Counting the levels of a power plus a logarithm

In the continuum in three dimensions, H = −∇² + V(r) (ħ = 1, mass ½), with V(r) = ln r − 0.2/r. For E = 2.9, 2.6 and 2.2, limit the number N(ℓ) of levels below E with angular momentum ℓ, and the total Σ(2ℓ + 1)N(ℓ).

Limits and their constants are rounded outwards to the digits shown (lower ones down, upper ones up), before being turned into whole counts. The tables' limits and the percentages come from the printed numbers.

In t = ln r, N(ℓ) counts the levels of −d²/dt² − q below −λ², where λ = ℓ + ½ and q = r²(E − V). At E = 2.9, q = 0.2r + 2.9r² − r² ln r, which peaks at r ≈ 11 and vanishes at 18.4. As q ≤ 62.97 ≤ 8.5², only ℓ ≤ 7 can count (Hardy). Each nodal interval needs its own share of ∫q₊^p dt, where q₊ = max(q, 0) (Bargmann for p = 1, otherwise Glaser–Martin–Grosse–Thirring):
∫q₊ dt ≈ 86.230, times 1/2, gives N ≤ 43.12/λ
∫q₊² dt ≈ 3682.8, times 3/16, gives N ≤ 690.6/λ³
∫q₊⁴ dt ≈ 1.0109×10⁷, times 945/8192, gives N ≤ 1167000/λ⁷
∫√q₊ dt ≈ 16.698, times 2/π, gives N ≤ 10.64, as V is monotonic (Calogero–Cohn)
Solvable wells in t, with y ∝ r^b, give both limits. Morse's c + A(2y − y²) has ⌈(√A − √(λ² − c))/|b| − ½⌉ levels. Pöschl and Teller's c + Ay/(1 + y)² has ⌈(√(A + b²/4) − 2√(λ² − c))/b − ½⌉ levels. A negative count means none. Interval arithmetic proves:
(a) Aimed at ℓ = 5, y = (r/11)^(5/4) allows q ≥ −19.26 + 82(2y − y²), so N ≥ ⌈6.744 − 4√(λ² + 19.26)/5⌉.
(b) Aimed at ℓ = 0, y = (r/11)^(3/2) allows q ≥ −0.31 + 63(2y − y²), so N ≥ ⌈4.791 − 2√(λ² + 0.31)/3⌉.
(c) Aimed at ℓ = 5, y = (r/10)⁴ allows q ≤ 22.75 + 192y/(1 + y)², so N ≤ ⌈3.000 − √(λ² − 22.75)/2⌉ for λ² > 22.75.
(d) Aimed at ℓ = 0, y = r/11 allows q ≤ 63(2y − y²), so N ≤ ⌈7.438 − λ⌉.
The table has the three integral limits that depend on λ, which are to be rounded down, and the lettered ones, which are to be rounded up. Then come the range that all the limits prove, Calogero and Cohn's included, and the true N from a validated node count.
ℓ | p=1 | p=2 | p=4 | (a) | (b) | (c) | (d) | proved | N
0 | 86.3 | 5530 | 150000000 | 3.21 | 4.29 | none | 6.94 | 5–7 | 5
1 | 28.8 | 205 | 68400 | 3.03 | 3.72 | none | 5.94 | 4–6 | 4
2 | 17.3 | 44.2 | 1920 | 2.70 | 3.08 | none | 4.94 | 4–5 | 4
3 | 12.4 | 16.2 | 182 | 2.25 | 2.42 | none | 3.94 | 3–4 | 3
4 | 9.59 | 7.58 | 31.3 | 1.71 | 1.76 | none | 2.94 | 2–3 | 2
5 | 7.84 | 4.16 | 7.67 | 1.11 | 1.10 | 1.64 | 1.94 | 2 | 2
6 | 6.64 | 2.52 | 2.39 | 0.46 | 0.44 | 0.80 | 0.94 | 1 | 1
7 | 5.75 | 1.64 | 0.88 | −0.21 | −0.23 | 0.11 | −0.06 | 0 | 0
The total, 111, is bracketed by 5 + 12 + 20 + 21 + 18 + 22 + 13 = 111 and 7 + 18 + 25 + 28 + 27 + 22 + 13 = 140. For ℓ ≤ 7, Bargmann alone allows 650, and all the integrals 293. Numerically, as λ rises from ½, N drops at λ ≈ 1.29, 2.84, 4.34, 5.80 and 7.23. These have Σλ ≈ 21.50 and Σλ³ ≈ 679.8, which are 50% and 98% of their Lieb–Thirring limits, 43.12 and 690.6.

At E = 2.6, q = 0.2r + 2.6r² − r² ln r, which peaks at r ≈ 8.3 and vanishes at 13.7. As q ≤ 34.99 ≤ 6.5², only ℓ ≤ 5 can count. The integrals are about 48.031, 1139.0, 964980 and 12.511, so N ≤ 24.02/λ, 213.6/λ³, 111400/λ⁷ and 7.97.
(a) Aimed at ℓ = 0, y = (r/8.3)^(3/2) allows q ≥ −0.11 + 35(2y − y²), so N ≥ ⌈3.444 − 2√(λ² + 0.11)/3⌉.
(b) Aimed at ℓ = 4, y = (r/7.6)⁴ allows q ≤ 13.91 + 96y/(1 + y)², so N ≤ ⌈2.000 − √(λ² − 13.91)/2⌉ for λ² > 13.91.
(c) Aimed at ℓ = 0, y = r/8.3 allows q ≤ 35(2y − y²), so N ≤ ⌈5.417 − λ⌉.
ℓ | p=1 | p=2 | p=4 | (a) | (b) | (c) | proved | N
0 | 48.1 | 1710 | 14300000 | 3.04 | none | 4.92 | 4–5 | 4
1 | 16.1 | 63.3 | 6520 | 2.41 | none | 3.92 | 3–4 | 3
2 | 9.61 | 13.7 | 183 | 1.76 | none | 2.92 | 2–3 | 2
3 | 6.87 | 4.99 | 17.4 | 1.10 | none | 1.92 | 2 | 2
4 | 5.34 | 2.35 | 2.99 | 0.43 | 0.75 | 0.92 | 1 | 1
5 | 4.37 | 1.29 | 0.74 | −0.23 | −0.02 | −0.08 | 0 | 0
The total, 46, is bracketed by 4 + 9 + 10 + 14 + 9 = 46 and 5 + 12 + 15 + 14 + 9 = 55.

At E = 2.2, q = 0.2r + 2.2r² − r² ln r, which peaks at r ≈ 5.6 and vanishes at 9.22. As q ≤ 16.09 ≤ 4.5², only ℓ ≤ 3 can count. The integrals are about 22.188, 241.64, 43266 and 8.5606, so N ≤ 11.10/λ, 45.31/λ³, 4992/λ⁷ and 5.45.
(a) Aimed at ℓ = 0, y = (r/5.6)^(3/2) allows q ≥ −0.03 + 16(2y − y²), so N ≥ ⌈13/6 − 2√(λ² + 0.03)/3⌉.
(b) Aimed at ℓ = 2, y = (r/5)³ allows q ≤ 3.27 + 56y/(1 + y)², so N ≤ ⌈2.045 − 2√(λ² − 3.27)/3⌉ for λ² > 3.27.
(c) Aimed at ℓ = 0, y = r/5.6 allows q ≤ 0.09 + 16(2y − y²), so N ≤ ⌈3.500 − √(λ² − 0.09)⌉.
ℓ | p=1 | p=2 | p=4 | (a) | (b) | (c) | proved | N
0 | 22.2 | 363 | 639000 | 1.81 | none | 3.10 | 2–4 | 2
1 | 7.40 | 13.5 | 293 | 1.16 | none | 2.04 | 2–3 | 2
2 | 4.44 | 2.90 | 8.18 | 0.49 | 0.90 | 1.02 | 1 | 1
3 | 3.18 | 1.06 | 0.78 | −0.17 | 0.05 | 0.02 | 0 | 0
The total, 13, is bracketed by 2 + 6 + 5 = 13 and 4 + 9 + 5 = 18.